Zero-range trimers of two neutrons in a spin singlet and a ⁹Li core

Two neutrons in a spin singlet and a ⁹Li core are at rest in the continuum, with orbital angular momentum L = 0. Units are MeV and fm, with ħ²/2m = 20.74 and 2.3. The n–⁹Li and n–n pairs have zero-range s-wave forces, which act only while the third particle's wave number q is below Λ = 2. The scattering length is a₁ = −3, −10, −100, ∞, 50, 15 or 6 for the first, with a₂ = −18.7. Enclose the trimers' energies E = −B.

Bounds and ranges are rounded outwards (lower ends down, upper ends up), with λ and each entry of Schur's maximum rounded up. Percentage excesses come from the printed bounds.

Counting levels. Below the dimer threshold, the number of levels under −B equals the number of eigenvalues above 1 of the Skorniakov–Ter-Martirosian kernel K(q, q′) on 0 < q < Λ (Birman–Schwinger). With k = ħ²/2m, a pair ij and its spectator l have kinetic energy κp² + νq², where κ = kᵢ + kⱼ and ν = kₗ + kᵢkⱼ/κ, and d(q) is the pair's inverse scattering amplitude. Passing a particle k from a pair κ to a pair κ′ contributes w/(π sin φ) times the Legendre function Q₀(z) = artanh(1/z), where sin φ = k/√(κκ′) and w counts the exchanges:
n–⁹Li has κ = 23.04 and ν ≈ 22.81, so d₁(q) = √(0.9900q² + 0.04340B) − 1/a₁;
n–n has κ = 41.48 and ν = 12.67, so d₂(q) = √(0.3054q² + 0.02411B) − 1/a₂;
w = 1 and sin φ ≈ 0.09983 give K₁₁ ≈ 3.189 Q₀[(23.04q² + 23.04q′² + B)/(4.6qq′)]/√(d₁(q) d₁(q′));
w = √2 and sin φ ≈ 0.6709 give K₁₂ ≈ 0.6710 Q₀[(41.48q² + 23.04q′² + B)/(41.48qq′)]/√(d₁(q) d₂(q′)).
K is symmetric, and its other blocks vanish. These decimals are rounded, and everything is calculated from the unrounded κ, ν and sin φ.

Scale invariance. At B = 1/a = 0 and without the cut-off, each block multiplies q^(is − 1/2) by 2w sinh(φs)/[s sin 2φ cosh(πs/2)], with q measured in units of √κ. At s = 0 these form the matrix [1.0067, 2.0905; 2.0905, 0], whose top eigenvalue is at most λ = 2.654. It falls to 1 at s₀ ∈ [1.09511, 1.09512], so when every a is infinite there is an Efimov tower, with energy ratios tending to exp(2π/s₀) ≈ 310.3. Since Q₀ is positive and falls as B grows, Schur's test rules out levels below −B if d(q) ≥ λq√(ν/κ) for all q < Λ. Take a₁ = −100. The worst q is Λ, so B ≤ max of κ(λΛ√(ν/κ) + 1/a)² − νΛ², that is of 550 and 294.

Sharper tests. A trace of K² or K⁴ below 1 also excludes levels. For two-sided bounds, K is interpolated at n Gauss points on each of about 6 panels (more at shallower depths). Analyticity bounds the error in the Hilbert–Schmidt norm by a δ ∝ 3⁻ⁿ, and no eigenvalue moves by more. For the lowest level:
test | B ≥ | B ≤ | its excess over the best lower bound | time
Schur's test | – | 550 | 13545% | <0.01 s
tr K² < 1 | – | 7.45 | 85% | 0.07 s
tr K⁴ < 1 | – | 4.60 | 14% | 0.08 s
n = 7, δ ≈ 0.068 | 1.9 | 5.8 | 44% | 0.1 s
n = 10, δ ≈ 0.0025 | 3.97 | 4.09 | 1.5% | 0.1 s
n = 14, δ ≈ 3.1×10⁻⁵ | 4.0301 | 4.0315 | 0.018% | 0.1 s
n = 19, δ ≈ 1.3×10⁻⁷ | 4.030782 | 4.030797 | 0.00037% | 0.2 s
At that level K's largest eigenvalues in size are about 1.000, −0.609, 0.192, −0.125 and 0.039; all but the 1 are slack in the traces. The leading eigenvector is 62% n–⁹Li and 38% n–n. As the depth below threshold shrinks, the three highest eigenvalues rise (uncertified; the trace runs over all, unrounded):
depth | first | second | third | tr K²
400 | 0.0457 | 0.00022 | 1.6×10⁻⁶ | 0.002884
40 | 0.3907 | 0.0237 | 0.00182 | 0.2097
4 | 1.002 | 0.1933 | 0.0395 | 1.432
0.4 | 1.439 | 0.4753 | 0.1523 | 3.174
0.04 | 1.654 | 0.7199 | 0.2976 | 4.546
0.0004 | 1.745 | 0.9028 | 0.4694 | 5.544
4×10⁻⁶ | 1.748 | 0.9125 | 0.4865 | 5.621

The spectrum, with n = 19 (14 for the last column) and up to five levels. Depths are measured from the threshold.
a₁ | threshold B | depths of the levels | any other is shallower than
−3 | 0 | [1.151, 1.152] | 9×10⁻⁸
−10 | 0 | [3.051, 3.052] | 9×10⁻⁸
−100 | 0 | [4.030, 4.031] | 9×10⁻⁸
∞ | 0 | [4.148, 4.149]; [0.001067, 0.001068] | 9×10⁻⁸
50 | 0.009216 | [4.381, 4.382]; [0.007509, 0.007510] | 9×10⁻⁷
15 | 0.1024 | [4.881, 4.882]; [0.005269, 0.005270] | 1×10⁻⁵
6 | 0.6400 | [5.766, 5.767] | 6×10⁻⁵
At a₁ = −3, −10 and −100 the trimer is Borromean, as no pair binds.